The spinless Salpeter equation for two massless quarks in a Coulomb-plus-logarithmic potential

In the continuum in three dimensions (ħ = c = 1, r in GeV⁻¹), H = 2|p| + V(r), with V = −0.1/r + 0.6 ln r. Bound the lowest level E for ℓ = 0, 1 and 3. Gaps are relative to the kinetic energy.

Bounds are rounded outwards (lower ones down, upper ones up). Gaps and other percentages come from the printed numbers.

Two local substitutes for the root give lower bounds. One is Herbst's inequality, which in the sector ℓ is |p| ≥ C/r with C = 2Γ(ℓ/2 + 1)²/Γ(ℓ/2 + ½)². The other uses that the square root is operator monotone: for any φ(r), p² ≥ M = φ′ + (2ℓ + 2)φ/r − φ², so H ≥ V + 2√M if M ≥ 0. From above, the root lies below each tangent (p² + μ²)/(2μ), which gives a Schrödinger operator, and Ritz's method can take it exactly in momentum space. All bounds are proved in interval arithmetic. Brackets show the gap to the best bound on the other side.

For ℓ = 0, where the kinetic energy is about 0.638 (uncertified):
- With C = 2/π, V + 2C/r ≥ 1.0023, with its minimum at r ≈ 2.0, so E ≥ 1.002 (50%).
- φ = 0.5/r gives M = 0.25/r² and E ≥ 0.843 (75%), tightest at r ≈ 1.5.
- φ = 0.06/r + 0.9r/(4 + r²) gives M = 0.0564/r² + 2.592/(4 + r²) − 2.61r²/(4 + r²)² and E ≥ 1.137 (29%), tightest at r ≈ 3.4.
- φ = 0.15/r + 0.84r/(4 + r²) − 0.14r e^(−r) gives M = 0.1275/r² + 2.268/(4 + r²) − 0.378e^(−r) + 0.14r e^(−r) − 2.3856r²/(4 + r²)² + 0.2352r²e^(−r)/(4 + r²) − 0.0196r²e^(−2r) and E ≥ 1.159 (26%), tightest at r ≈ 3.2.
- The best φ solves a Klein–Gordon problem: a validated node count shows p² ≥ max(1.208 − V, 0)²/4, so E ≥ 1.208 (18%).
- The tangent μ = 0.32 adds 0.32 to the level of p²/0.32 + V, at most 1.0911, so E ≤ 1.412 (32%).
- The radial function e^(−0.38r) has ⟨V⟩ ≈ 0.6803 and ⟨p²⟩ = 0.1444, so Jensen's inequality would put its kinetic term below 0.7600. Its momentum density, ∝ p²/(p² + 0.1444)⁴, gives about 0.6451, so E ≤ 1.326 (18%).
- Polynomials of 4, 6 and 8 terms times e^(−0.4r) give E ≤ 1.32375, 1.32367 and 1.32366 (0.9 s).
So 1.208 ≤ E ≤ 1.32366, a gap of 18%. The last Ritz step gained under 0.1% of that.

For ℓ = 1, where the kinetic energy is about 0.617 (uncertified):
- With C = π/2, V + 2C/r ≥ 1.5739, with its minimum at r ≈ 5.1, so E ≥ 1.573 (26%).
- φ = 1.5/r gives M = 2.25/r² and E ≥ 1.545 (30%), tightest at r ≈ 4.8.
- φ = 0.12/r + 2.6r/(25 + r²) gives M = 0.3456/r² + 12.376/(25 + r²) − 11.96r²/(25 + r²)² and E ≥ 1.671 (10%), tightest at r ≈ 7.4.
- φ = 0.2/r + 1.7r/(25 + r²) + 0.019r e^(−0.1r) gives M = 0.56/r² + 0.0874e^(−0.1r) − 0.0019r e^(−0.1r) − 0.000361r²e^(−0.2r) + 7.82/(25 + r²) − 0.0646r²e^(−0.1r)/(25 + r²) − 6.29r²/(25 + r²)² and E ≥ 1.689 (7.2%), tightest at r ≈ 6.5.
- The best φ gives E ≥ 1.709 (3.9%).
- The tangent μ = 0.31 adds 0.31 to the level of p²/0.31 + V, at most 1.4742, so E ≤ 1.785 (12%).
- The radial function r e^(−0.34r) has ⟨V⟩ ≈ 1.1181 and ⟨p²⟩ = 0.1156, so Jensen's inequality would put its kinetic term below 0.6800. Its momentum density, ∝ p⁴/(p² + 0.1156)⁶, gives about 0.6157, so E ≤ 1.734 (4.1%).
- Polynomials of 4, 6 and 8 terms times r e^(−0.3r) give E ≤ 1.73318, 1.73316 and 1.73316 (0.9 s).
So 1.709 ≤ E ≤ 1.73316, a gap of 3.9%. The last Ritz step gained under 0.1% of that.

For ℓ = 3, where the kinetic energy is about 0.608 (uncertified):
- With C = 9π/8, V + 2C/r ≥ 2.0713, with its minimum at r ≈ 12, so E ≥ 2.071 (13%).
- φ = 3.5/r gives M = 12.25/r² and E ≥ 2.065 (14%), tightest at r ≈ 11.
- φ = 5.8/r − 2.14e^(−0.2r) gives M = 6.96/r² + 7.704e^(−0.2r)/r + 0.428e^(−0.2r) − 4.5796e^(−0.4r) and E ≥ 2.133 (2.7%), tightest at r ≈ 7.1 and 16.
- φ = 3.2/r − 0.96e^(−0.2r) + 0.0171r e^(−0.05r) gives M = 12.16/r² + 0.04446e^(−0.05r) − 0.000855r e^(−0.05r) − 0.00029241r²e^(−0.1r) − 1.536e^(−0.2r)/r + 0.192e^(−0.2r) + 0.032832r e^(−0.25r) − 0.9216e^(−0.4r) and E ≥ 2.1398 (1.6%), tightest at r ≈ 8.5 and 16.
- The best φ gives E ≥ 2.1443 (0.85%).
- The tangent μ = 0.3 adds 0.3 to the level of p²/0.3 + V, at most 1.87746, so E ≤ 2.1775 (5.5%).
- The radial function r³ e^(−0.32r) has ⟨V⟩ ≈ 1.54416 and ⟨p²⟩ = 0.1024, so Jensen's inequality would put its kinetic term below 0.64000. Its momentum density, ∝ p⁸/(p² + 0.1024)¹⁰, gives about 0.60548, so E ≤ 2.1497 (0.89%).
- Polynomials of 4, 6 and 8 terms times r³ e^(−0.3r) give E ≤ 2.149460, 2.149446 and 2.149445 (0.9 s).
So 2.1443 ≤ E ≤ 2.149445, a gap of 0.85%. The last Ritz step gained under 0.1% of that.

The step from ℓ = 0 to ℓ = 1 is therefore between 0.38 and 0.53 GeV.